Three proposed lower bounds for Tb³⁶⁺

In atomic units and in the continuum, 29 electrons around a fixed charge 65 have H = Σ (pᵢ²/2 − 65/rᵢ) + Σ 1/rᵢⱼ, with 406 pairs. E is the lowest energy.
Test these claims.
(a) Bazley's projection gives a pair a repulsion of at least 208/7, from ⟨r₁₂⟩ = 7/208. With 406 pairs added to the bare shells, E ≥ −(4225/2)·(2 + 8/4 + 18/9 + 1/16) + 406·208/7.
(b) The repulsion is at least the Hartree energy, and so at least its tangent at a cloud with potential 29(1/r − 13/(e^(13r) − 1)), whose self-energy is below 29²·13/7. The screened levels sum to at least −9317.5, so E ≥ −9317.5 − 29²·13/7.
(c) 1/rᵢⱼ ≥ 1/(rᵢ + rⱼ) ≥ (1/rᵢ + 1/rⱼ)/4 reduces the nuclear charge by 28/4, and filling shells gives E ≥ −58²·(2 + 8/4 + 18/9 + 1/16)/2.

Final and intermediate bounds are rounded outwards (lower ones down, upper ones up) unless marked otherwise, with their coefficients rounded in the safe direction. The gap comes from the printed bounds.

1. A trial state. For this bound, take the filling 1s² 2p⁶ 2s² 3d¹⁰ 3s² 3p⁶ 4s¹, which needn't be the atom's own. Average over determinants and drop exchange. By Newton's theorem each pair repels by at most ⟨1/r⟩ of its later member, so each subshell sees a point charge Z* and can be hydrogenic. Within a nodeless one there is a further factor 1 − C(4n, 2n)/16ⁿ, at most 5/8 for 1s, 0.73 for 2p and 0.78 for 3d. Some combination of hydrogenic 1s, 2s, 3s and 4s is orthogonal to the 1s, 2s and 3s already chosen, and serves as 4s with energy at most −Z*²/32; likewise for 2s, 3s and 3p.
1s²: Z* = 65 − 5/16 = 64.6875, energy −2·64.6875²/2 ≤ −4184
2p⁶: Z* = 65 − 2 − 2.5·0.73 = 61.175, energy −6·61.175²/8 ≤ −2806
2s²: Z* = 65 − 8 − 0.5 = 56.5, energy −2·56.5²/8 ≤ −798
3d¹⁰: Z* = 65 − 10 − 4.5·0.78 = 51.49, energy −10·51.49²/18 ≤ −1472
3s²: Z* = 65 − 20 − 0.5 = 44.5, energy −2·44.5²/18 ≤ −220
3p⁶: Z* = 65 − 22 − 2.5 = 40.5, energy −6·40.5²/18 ≤ −546
4s¹: Z* = 65 − 28 = 37, energy −37²/32 ≤ −42
The sum gives E ≤ −10068.

2. A bound that holds. The bare shells give −(4225/2)·(2 + 8/4 + 18/9 + 1/16) ≥ −12808. Let v = δ/(e^(δr) − 1). Lowering the centrifugal 1/r² to v² + δv makes −65v solvable (Eckart), with levels −(65/n − nδ/2)²/2 for all ℓ < n. Once n²δ ≥ 130 a level counts as 0, which is higher. Their filled sum is at least
S = −(65 − δ/2)² − 4(65/2 − δ)² − 9(65/3 − 3δ/2)² = −12675 + 910δ − 49δ²/2, if δ ≥ 65/8, which unbinds n = 4 and leaves 1 of the 29 at zero energy.
A cloud with potential Q(1/r − v) turns p²/2 − 65/r into Q/65 of the screened operator plus 1 − Q/65 of the bare one, and each is filled separately. The kernel (1 − e^(−μr))/r < 1/r is positive definite, and completing its square about a potential u(r)/r with u(0) = 0 gives Σ 1/rᵢⱼ ≥ Σ u(rᵢ)/rᵢ − ½∫(u′² + u″²/μ²)dr − 29μ/2. For u = Q(1 − rv) the integral term is Q²(δ + δ³/(5μ²))(15 − π²)/36, and (15 − π²)/36 < 1/7. The rows show the best Q from a scan of integers, and one other.
Q = 29, μ = 1.5δ: E ≥ (29/65)S − (36/65)·12808 − (841/7 + 841/(35·1.5²) + 29·1.5/2)δ ≥ −12749 + 253.4δ − 10.94δ², at least −11284 for δ = 12.
Q = 33, μ = 1.6δ: E ≥ (33/65)S − (32/65)·12808 − (1089/7 + 1089/(35·1.6²) + 29·1.6/2)δ ≥ −12741 + 271.0δ − 12.44δ², at least −11266 for δ = 11.

3. The claims.
(a) comes to −744 (rounded down), and is false: the trial state lies at least 9324 below it. The projection only counts pairs with both electrons in 1s, and at most one of the 406 is there.
(b) comes to about −10879, which the bounds here don't decide. The argument fails. The Hartree energy counts 29²/2 pairs where there are 406, and knows nothing of exchange or correlation. Step 2 pays for that through μ.
(c) comes to about −10197, which the bounds here don't decide, though a numerical estimate of E, −10472 (uncertified), is below it. The argument fails. The second inequality is reversed: at the radii 1/65 and 16/65 its sides are 3.82 and 17.3.

Result: −11266 ≤ E ≤ −10068. The gap is 11.9% of the trial state's total binding, 10068.